How many s, p, d, f and g electrons does Po³⁵⁺ have?

Po³⁵⁺ (indium-like polonium) has 49 electrons and a fixed nucleus, with H = Σᵢ(−½∇ᵢ² − 84/rᵢ) + W (continuum, nonrelativistic, atomic units), where W sums 1/rᵢⱼ over 1176 pairs. Let n count the electrons with orbital angular momentum l. Bound ⟨n⟩ in an exact ground state, of energy E.

Bounds are rounded outwards (lower ones down, upper ones up). The gap and percentages come from the printed numbers.

The Hartree–Fock determinant [Kr] 4d¹⁰ 4f³ ⁴I° gives E ≤ −20011. So for any number t, a lower bound L on H + tn gives, in the ground state, t⟨n⟩ ≥ L − E ≥ L + 20011. Smearing the 49 electrons to Gaussians of width s lowers their repulsion, and their difference from a screening charge (charges q shaped like exp(−r²/a²)) has a positive Coulomb energy. Dropping that square gives Onsager's inequality W ≥ Σᵢu(rᵢ) − D, with u(r) = maxₛ[Σq erf(r/√(a² + s²))/r − 1/(√(2π)s)] and D = ΣΣqq′/√(π(a² + a′²)). That leaves independent electrons, whose lowest levels we add up. At t = 0, (q, a) = (1.6, 0.017), (5.5, 0.048), (16, 0.12), (25.8, 0.32) gives D ≤ 5197.18 (the unrounded sum of self-energies near 60.1, 251, 851, 830 and cross terms near 195, 238, 145, 768, 495, 1363). At a few radii, with one term for each Gaussian and the smeared electron's self-energy last, adding the terms as rounded:

r | best s | u(r) | screened charge 84 − ru
0.01 | 0.012 | 81 + 124 + 149 + 91 − 33 = 412 | 79.9
0.02 | 0.015 | 63 + 117 + 148 + 91 − 27 = 392 | 76.2
0.05 | 0.024 | 31.5 + 89.4 + 139.7 + 90.0 − 16.6 = 334.0 | 67.3
0.1 | 0.038 | 16.0 + 53.9 + 118.2 + 87.5 − 10.5 = 265.1 | 57.5
0.2 | 0.065 | 8.0 + 27.5 + 76.9 + 79.2 − 6.1 = 185.5 | 46.9
0.5 | 0.16 | 3.20 + 11.00 + 31.99 + 49.12 − 2.49 = 92.82 | 37.6
1 | 0.40 | 1.60 + 5.50 + 15.99 + 25.65 − 1.00 = 47.74 | 36.3

Lower bounds on the filled levels of −½∇² − 84/r + u are 1s² −3132.48, 2s² −578.83, 2p⁶ −561.61, 3s² −179.66, 3p⁶ −171.20, 3d¹⁰ −155.03, 4s² −75.41, 4p⁶ −71.54, 4d¹⁰ −64.34, 4f³ −54.99, so E ≥ −15117.53 − 5197.18 ≥ −20315. That gap, 304 or 1.5% of the upper bound's size, gets divided by t, so t can't be small, while a large t distorts the atom.

The term tn shifts every level of one l by t, so t > 0 bounds the count from below and t < 0 from above. Each time the screening is refitted and the levels are refilled. An l that the determinant leaves empty is only lowered. The table has the best t tried from a round series, and, if that gives information, a smaller and a larger one.

l | t | L | count
s | 200 | −19224 | ≥ 3.9
s | 500 | −18024 | ≥ 3.9
s | 1000 | −16959 | ≥ 3.0
s | −30 | −20586 | ≤ 19.2
s | −70 | −21127 | ≤ 16.0
s | −150 | −23158 | ≤ 21.0
p | 50 | −19615 | ≥ 7.9
p | 100 | −19015 | ≥ 9.9
p | 200 | −18290 | ≥ 8.6
p | −20 | −20686 | ≤ 33.8
p | −50 | −21412 | ≤ 28.1
p | −100 | −23015 | ≤ 30.1
d | 50 | −19720 | ≥ 5.8
d | 100 | −19220 | ≥ 7.9
d | 200 | −18965 | ≥ 5.2
d | −20 | −20716 | ≤ 35.3
d | −50 | −21485 | ≤ 29.5
d | −100 | −23027 | ≤ 30.2
f | 15000 | −20269 | ≥ −0.1 (no information)
f | −20 | −20483 | ≤ 23.6
f | −50 | −20961 | ≤ 19.0
f | −100 | −22011 | ≤ 20.0
g | −20 | −20315 | ≤ 15.2
g | −50 | −20495 | ≤ 9.7
g | −100 | −21504 | ≤ 15.0

With the p levels raised by 100, (q, a) = (1.8, 0.018), (6.1, 0.051), (16, 0.13), (24.9, 0.31) gives D ≤ 5257.45 and, per electron, the lower bounds 1s² −3131.03, 2s² −577.56, 2p⁶ −460.36, 3s² −177.94, 3d¹⁰ −153.38, 4s² −74.71, 3p⁶ −69.48, 4d¹⁰ −63.59, 4f⁹ −53.98, so H + tn ≥ −13757.04 − 5257.45 ≥ −19015. Compared with t = 0, the filling has 6 more in 4f, with 6 fewer in 4p. Hence the p count is ≥ (−19015 + 20011)/100 ≥ 9.9.

With the d levels lowered by 50, (q, a) = (2.3, 0.02), (9.6, 0.066), (19.5, 0.17), (17.4, 0.5) gives D ≤ 4800.67 and, per electron, the lower bounds 1s² −3143.28, 2s² −589.05, 2p⁶ −571.84, 3d¹⁰ −214.89, 3s² −189.14, 3p⁶ −180.81, 4d¹⁰ −120.91, 5d¹⁰ −88.48, 4s −81.73, so H + tn ≥ −16683.37 − 4800.67 ≥ −21485. Compared with t = 0, the filling has 10 more in 5d, with 1 fewer in 4s, 6 fewer in 4p and 3 fewer in 4f. Hence the d count is ≤ (−21485 + 20011)/(−50) ≤ 29.5.

With the g levels lowered by 50, (q, a) = (1.8, 0.018), (6.6, 0.053), (17.6, 0.14), (22.7, 0.47) gives D ≤ 4462.81 and, per electron, the lower bounds 1s² −3157.96, 2s² −601.99, 2p⁶ −585.30, 3s² −197.08, 3p⁶ −189.12, 3d¹⁰ −174.21, 4s² −85.13, 5g¹⁸ −82.05, 4p −81.45, so H + tn ≥ −16031.29 − 4462.81 ≥ −20495. Compared with t = 0, the filling has 18 more in 5g, with 5 fewer in 4p, 10 fewer in 4d and 3 fewer in 4f. Hence the g count is ≤ (−20495 + 20011)/(−50) ≤ 9.7.

Taking the best rows, and that each count lies between 0 and 49:

l | determinant | certified
s | 2 + 2 + 2 + 2 | 3.9 to 16.0
p | 6 + 6 + 6 | 9.9 to 28.1
d | 10 + 10 | 7.9 to 29.5
f | 3 | 0.0 to 19.0
g | 0 | 0.0 to 9.7

The lower bounds account for 21.7 of the 49 electrons, or 44%. The table shows a positive mean count for s, p and d, and leaves that open for f and g.